Charge transfer with four strictly correlated electrons on 7 sites of a face-centred cubic lattice

A finite lattice model has four electrons, at most one per site. With coordinates in units of 1/√2, the sites are A (1,0,0), B (0,1,0), C (2,0,1), D (1,1,1), E (0,2,1), F (1,0,2), G (2,1,2). The Coulomb pair energy 100/r is rounded to w = 100, 71, 58, 50 at squared distances r² = 1, 2, 3, 4. For 0 ≤ x ≤ 0.6 the mean occupations are ρ = A 0.4 + x, B 0.4, C 0.6, D 0.7 − x, E 0.3 + x, F 1 − x, G 0.6. A plan is a mixture of configurations (lists of occupied sites) with these means, and V(x) is the least mean repulsion of any plan.

The pair energies are
    B   C   D   E   F   G
A 100 100 100  58  71  58
B      58 100 100  58  50
C         100  50 100 100
D             100 100 100
E                  58  58
F                     100

Lower bounds. For a potential u on the sites, let c be the least of repulsion minus summed u over the 35 configurations. Averaging over a plan gives V(x) ≥ c + Σ u_i ρ_i(x), a line of slope u_A + u_E − u_D − u_F. Each u below is optimal at the stated x, and a configuration that attains c is in brackets.
1. At x = 0, u = (50, 8, 105, 126, 0, 84, 76) has c = 424 − 231 = 193 (ACEG) and Σuρ = 304 − 160x, so V ≥ 497 − 160x.
2. At x = 0.6, u = (47, 34, 34, 84, 0, 13, 0) has c = 508 − 165 = 343 (ABDG) and Σuρ = 124.6 − 50x, so V ≥ 467.6 − 50x.
3. Lines 1 and 2 cross at x ≈ 0.27, where u = (81, 34, 76, 126, 0, 55, 42) has c = 508 − 283 = 225 (ABDG) and Σuρ = 260 − 100x, so V ≥ 485 − 100x.
4. Lines 2 and 3 cross at x ≈ 0.35, where u = (47, 34, 42, 92, 0, 21, 8) has c = 508 − 181 = 327 (ABDG) and Σuρ = 147.8 − 66x, so V ≥ 474.8 − 66x.

Upper bounds. At both ends, and wherever the highest line changes, a plan attains it:
x = 0: 0.3 ADFG + 0.2 BCDF + 0.2 BCFG + 0.2 CDEF + 0.1 AEFG costs 0.3·529 + 0.2·516 + 0.2·466 + 0.2·508 + 0.1·403 = 497.
Lines 1 and 3, x = 12/60 = 0.2: 0.4 BCDF + 0.3 AEFG + 0.2 ACEG + 0.1 ADFG costs 0.4·516 + 0.3·403 + 0.2·424 + 0.1·529 = 465.
Lines 3 and 4, x = 10.2/34 = 0.3: 0.3 BCDF + 0.2 ACEG + 0.2 AEFG + 0.1 ABFG + 0.1 ACEF + 0.1 ADEG costs 0.3·516 + 0.2·424 + 0.2·403 + 0.1·437 + 0.1·437 + 0.1·474 = 455.
Lines 4 and 2, x = 7.2/16 = 0.45: 0.25 ACEF + 0.2 ACEG + 0.15 ABFG + 0.15 ADEG + 0.15 BCEF + 0.1 ABDG costs 0.25·437 + 0.2·424 + 0.15·437 + 0.15·474 + 0.15·424 + 0.1·508 = 445.1.
x = 0.6: 0.4 ACEF + 0.3 ABEG + 0.2 ACEG + 0.1 ABDG costs 0.4·437 + 0.3·424 + 0.2·424 + 0.1·508 = 437.6.
Mixing neighbouring plans attains it in between, so V is exact throughout. Its greatest sag below its end-to-end chord is 12.3, and relative to that the largest gap was 33% with 2 lines and 13% with 3.

At a kink two potentials are optimal, so their difference stops a combination of counts n from fluctuating:
x | slope | in every optimal plan
0.2 | −160 → −100 | 60n(A) + 55n(B) + 29n(DE) − 5n(G) = 84, and also n(AB) = 1
0.3 | −100 → −66 | n(BE) = 1
0.45 | −66 → −50 | n(ABE) = 2
For any bias b between −160 and −100, V(x) − bx is least at x = 0.2.